Certifying the spin gap of the dication of p-divinylbenzene in the Hubbard model

The neutral parent is C₁₀H₁₀, with the SMILES C=Cc1ccc(C=C)cc1. Its 10 carbons, numbered in that order, have one π orbital each, and the 10 bonds are 1–2–…–8, 9–10, 3–10 and 6–9. The Hamiltonian is H = −t Σ hᵢⱼ + U Σ nᵢ↑nᵢ↓, where hᵢⱼ = Σσ (c†ᵢσ cⱼσ + h.c.) hops along a bond. Here t = 1 and U = 6, so energies are in units of t.

For eight π electrons in this finite lattice model, E(S) is the lowest energy with total spin S. Which spin lies lowest, and by how much?

Bounds are rounded outwards (lower ones down, upper ones up). Gaps and ratios come from the rounded numbers.

The Hückel levels are ±2.214, ±1.675, ±1 (twice) and ±0.539, so eight free electrons close a shell below a gap of 0.461. The table has the first four of the five possible spins.

S | multiplets | free electrons | E(S) ≤ (Lanczos vector)
0 | 13,860 | −11.78 | −6.642
1 | 20,790 | −11.32 | −6.534
2 | 8,250 | −9.78 | −5.953
3 | 1,155 | −7.10 | −5.076

The trial states suggest Δ = E(1) − E(0) ≈ 0.108, but a positive lower bound on Δ needs a lower bound on E(1) above −6.642. We minimize ⟨H⟩ over moments for which ⟨A†B⟩ is a positive semidefinite matrix, and verify the dual solution in interval arithmetic. The sector enters as ⟨A†Z⟩ = 0 for Z = Σnᵢ − 8 and the total Sᶻ − S and S⁺, which annihilate a multiplet's top state. Moments are averaged over the four permutations of the atoms that preserve H. Rung 0 draws A and B from 1, cᵢσ, nᵢ, nᵢ↑nᵢ↓, cᵢ↑cᵢ↓ and the spins Sᵢ, and each later rung adds a family, all together with adjoints, spin-rotated images and i ↔ j.

rung | added | moments | seconds | E(0) ≥ | E(1) ≥ | Δ ≥ | Δ ≤
0 | – | 128 and 228 | 0.3 | −11.779 | −11.319 | −4.677 | 5.245
1 | nᵢ↓cᵢ↑ on the 10 atoms | 176 and 324 | 0.4 | −8.241 | −8.031 | −1.389 | 1.707
2 | Sᶻᵢcⱼ↑ + S⁻ᵢcⱼ↓ on the 10 bonds | 326 and 634 | 1.3 | −7.219 | −7.096 | −0.454 | 0.685
3 | Sᶻᵢcₖ↑ + S⁻ᵢcₖ↓ on the 12 pairs i, k two bonds apart | 588 and 1214 | 4.7 | −7.144 | −7.003 | −0.361 | 0.610
4 | three-site density matrices, ρ ⪰ 0 on the 12 connected triples | 780 and 1666 | 9.4 | −7.004 | −6.829 | −0.187 | 0.470
5 | c†ᵢσ cⱼσ′ and cᵢσ cⱼσ′ on the 10 bonds | 913 and 2009 | 13 | −6.992 | −6.818 | −0.176 | 0.458
6 | nᵢcⱼ↑ on the 10 bonds | 1181 and 2554 | 26 | −6.958 | −6.774 | −0.132 | 0.424
7 | Sᶻᵢ(nⱼ↓ − ½)cⱼ↑ + S⁻ᵢ(nⱼ↑ − ½)cⱼ↓ on the 10 bonds | 1518 and 3242 | 44 | −6.829 | −6.700 | −0.058 | 0.295

No rung proves Δ > 0: the last leaves 0.166 between the bounds on E(1), which is 1.5 times the expected gap. The differences of each rung's two lower bounds, 0.210, 0.123, 0.141, 0.175, 0.174, 0.184 and 0.129 from rung 1 on, are only estimates. At rung 5, a rotation-invariant mixture with only ⟨S²⟩ ≥ 2 has 913 moments and gives E(1) ≥ −7.000, a loss of 0.182. Keeping Sᶻ = 1 but dropping the condition on S⁺ gives −6.818, with no loss at these digits.

Some uncertified moments at rung 7, beside the symmetry-averaged trial states', are:

moment | S = 0, optimum | S = 0, trial | S = 1, optimum | S = 1, trial
⟨Sᶻ₁⟩ | 0.000 | 0.000 | 0.185 | 0.161
⟨Sᶻ₂⟩ | 0.000 | 0.000 | −0.002 | −0.049
⟨Sᶻ₃⟩ | 0.000 | 0.000 | 0.036 | 0.037
⟨Sᶻ₄⟩ | 0.000 | 0.000 | 0.140 | 0.175
⟨h₁₂⟩ | 1.013 | 1.053 | 0.969 | 1.037
⟨h₂₃⟩ | 0.882 | 0.916 | 0.847 | 0.794
⟨h₃₄⟩ | 0.804 | 0.699 | 0.842 | 0.838
⟨h₄₅⟩ | 0.941 | 1.033 | 0.828 | 0.776
electrons per orbital at −1.675 | 1.698 | 1.671 | 1.689 | 1.694
electrons per orbital at −1.000 | 1.459 | 1.569 | 1.304 | 1.288
electrons per orbital at −0.539 | 0.635 | 0.388 | 0.888 | 0.910
electrons per orbital at 0.539 | 0.231 | 0.211 | 0.329 | 0.291

For other values of U the first rungs give these lower bounds on Δ.

U | E(0) ≤ | E(1) ≤ | difference | rung 1 | rung 2 | rung 3 | rung 4 | rung 5 | rung 6
1 | −10.307 | −9.963 | 0.344 | 0.123 | 0.256 | 0.276 | 0.303 | 0.305 | 0.318
2 | −9.150 | −8.885 | 0.265 | −0.310 | 0.044 | 0.088 | 0.156 | 0.161 | 0.186
4 | −7.573 | −7.409 | 0.164 | −0.978 | −0.272 | −0.198 | −0.064 | −0.054 | −0.016
8 | −6.063 | −5.990 | 0.073 | −1.637 | −0.560 | −0.454 | −0.256 | −0.246 | −0.197
16 | −5.052 | −5.046 | 0.006 | −2.034 | −0.734 | −0.609 | −0.362 | −0.348 | −0.292